Twelve spin-polarized electrons on Haldane's sphere at 2l = 22 with softened Coulomb repulsion in the n = 2 level

N = 12 spin-polarized electrons share the 23 orbitals of one Landau level on a sphere, a finite shell with l = 11. That is one flux quantum above the value 2l = 2 N − 3 of the Moore–Read ν = 1/2 state. With n_m the number of pairs of angular momentum 2l − m (m odd), and Haldane's pseudopotentials V_m as coefficients,
H = 0.3001 n₁ + 0.2717 n₃ + 0.2478 n₅ + 0.2277 n₇ + 0.212 n₉ + 0.2002 n₁₁ + 0.1914 n₁₃ + 0.1849 n₁₅ + 0.1804 n₁₇ + 0.1774 n₁₉ + 0.1758 n₂₁.
These are the rounded values for 1/√(r² + 4) (in units of e²/εℓ) in the n = 2 Landau level, with r the chord in magnetic lengths ℓ and radius √9. There is no neutralizing background. Bound the ground-state energy E.

Bounds are rounded outwards (lower ones down, upper ones up), and the certificate's constant down. Gaps come from the printed numbers, and the shares of the excess are rounded to sum to 100%.

The 11 numbers n_m ≥ 0 sum to 66. Spread evenly over the pair states they give 15.5803, the mean energy of all 1,352,078 states. The occupations 11110000000011111111000 of the L_z orbitals give E ≤ 15.3669. An unrestricted determinant (0.2 s) gives E ≤ 15.3589. The best vector in 32,540 occupation states (4 s) gives E ≤ 15.3216. Gaps to the best upper bound are given as shares of the 0.2587 gained below that mean.

Minimizing ⟨H⟩ over mean n_m, under conditions that every state obeys, bounds E from below. The rank-k density multipole has the square G_k = 12 + 2 Σ R_k(m) n_m ≥ 0, where the 6j symbol in R_k(m) = 23(−1)^m{11 11 22−m; 11 11 k} makes it a polynomial in x = (22 − m)(23 − m)/264 − 1: R₁ = x, R₂ = (264 x² + x − 88)/175. The eleven holes form h_m = n_m − (1/23) w_m ≥ 0 pairs in a channel of w_m states, so n₁ ≥ 43/23, n₃ ≥ 39/23, n₅ ≥ 35/23 and so on.
With G₁ alone, the minimum 15.0282 has n₇ = 66, where R₁ ≈ −0.091 and G₁ = 0. Dually, with rounded multipliers, every V_m ≥ 0.2342 + 0.0715 R₁, and Σ R_k n_m ≥ −6, so E ≥ 66·0.2342 − 6·0.0715 ≥ 15.0282.
With G₁ and G₂ alone, the minimum 15.2845 has n₁ ≈ 17.67, n₉ ≈ 25.91 and n₁₁ ≈ 22.42, where R₂ ≈ 0.350, −0.359, −0.129 and G₁ = G₂ = 0. Dually, again with rounded multipliers, every V_m ≥ 0.2394 + 0.0757 R₁ + 0.0110 R₂, so E ≥ 66·0.2394 − 6·0.0867 ≥ 15.2802.
With G₁, …, G₄ alone, the minimum 15.2857 has n₁ ≈ 17.25, n₉ ≈ 33.02, n₁₁ ≈ 14.06 and n₂₁ ≈ 1.67, where R₄ ≈ −0.341, 0.070, −0.283, 0.924 and G₁ = G₂ = G₄ = 0.
With G₁, …, G₅ alone, the minimum 15.3024 has n₁ ≈ 15.02, n₇ ≈ 27.45, n₁₁ ≈ 4.63 and n₁₃ ≈ 18.90, where R₅ ≈ −0.463, −0.139, −0.114, 0.281 and G₁ = G₂ = G₅ = 0.
Each row gives the bound, and the multipole that its minimum violates most, both from unrounded n_m.
conditions | E ≥ | gap | worst multipole | time
G_k, k ≤ 1 | 15.0282 | 113% | G₂ = −53 | <1 ms
G_k, k ≤ 2 | 15.2845 | 14% | G₅ = −28 | <1 ms
G_k, k ≤ 3 | 15.2845 | 14% | G₅ = −28 | <1 ms
G_k, k ≤ 4 | 15.2857 | 14% | G₅ = −34 | <1 ms
G_k, k ≤ 5 | 15.3024 | 7.4% | G₆ = −13 | <1 ms
G_k, k ≤ 6 | 15.3052 | 6.3% | G₇ = −11 | <1 ms
G_k, k ≤ 8 | 15.3055 | 6.2% | G₁₂ = −6.6 | 1 ms
G_k, k ≤ 10 | 15.3055 | 6.2% | G₁₂ = −6.6 | 2 ms
G_k, k ≤ 12 | 15.3055 | 6.2% | all ≥ 0 | 2 ms
all G_k, holes | 15.3060 | 6.0% | all ≥ 0 | 6 ms
Onsager's choice, subtracting the potential's own multipole expansion, gives 15.3018 (gap 7.7%).

A rounded certificate for the full linear program subtracts
0.0382 G₁ + 0.00513 G₂ + 0.00075 G₅ + 0.00008 G₆ + 0.00002 G₁₀ + 0.00003 G₁₆ + 0.00027 G₁₉ + 0.00095 h₁₇ + 0.00228 h₁₉ + 0.00253 h₂₁
from H, leaving the constant −0.532282 and pair energies ≥ 0.239967. So E ≥ 66·0.239967 − 0.532282 ≥ 15.3055. The best trial state's excess of 0.0161 over that sits, by unrounded values, in G₂ (38%), G₅ (21%), h₁₉ (12%), h₁₇ (11%), G₁₉ (7%) and h₂₁ (4%), with the other 7% in smaller terms. The unrounded certificate, which isn't printed, proves the stronger 15.3060.

For cubic O, O†O + OO† has no three-body part, so it constrains the n_m too. Its positivity for O = a†a†a† (T1: 29 blocks up to 4×4, 30 ms) gives 15.3108 (gap 4.2%). Adding O = a†a†a (T2: 33 blocks up to 11×11, 80 ms) gives 15.3181 (gap 1.4%). In all, 15.3181 ≤ E ≤ 15.3216, with the lower bound from the run with T2, whose own certificate isn't printed.

The mean n_m for m ≤ 19 at each optimum, and the structure factor from all the unrounded n_m (uncertified):
m | x | spread evenly | linear program | + T1, T2 | best trial
1 | 0.75 | 11.22 | 12.78 | 10.84 | 10.02
3 | 0.44 | 10.17 | 4.09 | 6.47 | 7.77
5 | 0.16 | 9.13 | 3.27 | 6.84 | 7.49
7 | −0.09 | 8.09 | 15.70 | 11.05 | 10.18
9 | −0.31 | 7.04 | 7.77 | 9.56 | 9.11
11 | −0.50 | 6.00 | 7.53 | 8.03 | 7.96
13 | −0.66 | 4.96 | 11.90 | 5.94 | 5.66
15 | −0.79 | 3.91 | 2.05 | 3.88 | 3.98
17 | −0.89 | 2.87 | 0.48 | 2.11 | 2.33
19 | −0.95 | 1.83 | 0.30 | 0.97 | 1.15
G_k/12 for k = 1, …, 12, linear program: 0, 0, 2.29, 0.05, 0, 0, 0.17, 1.30, 0.34, 0, 1.13, 1.10.
+ T1, T2: 0.00, 0.08, 1.53, 0.42, 0.21, 0.32, 0.57, 0.64, 0.55, 0.55, 0.68, 0.78.
Best trial: 0.00, 0.10, 1.30, 0.44, 0.37, 0.47, 0.62, 0.60, 0.56, 0.54, 0.61, 0.70.

Adding ⟨H⟩ ≤ 15.3216 and extremizing each quantity proves that every ground state has 8.07 ≤ ⟨n₁⟩ ≤ 11.31, 4.93 ≤ ⟨n₃⟩ ≤ 11.81, 10.57 ≤ ⟨G₃⟩ ≤ 19.69 and G₁ ≤ 0.0911. As L(L + 1) = 132 G₁, its angular momentum is L ≤ 3, out of a possible 66.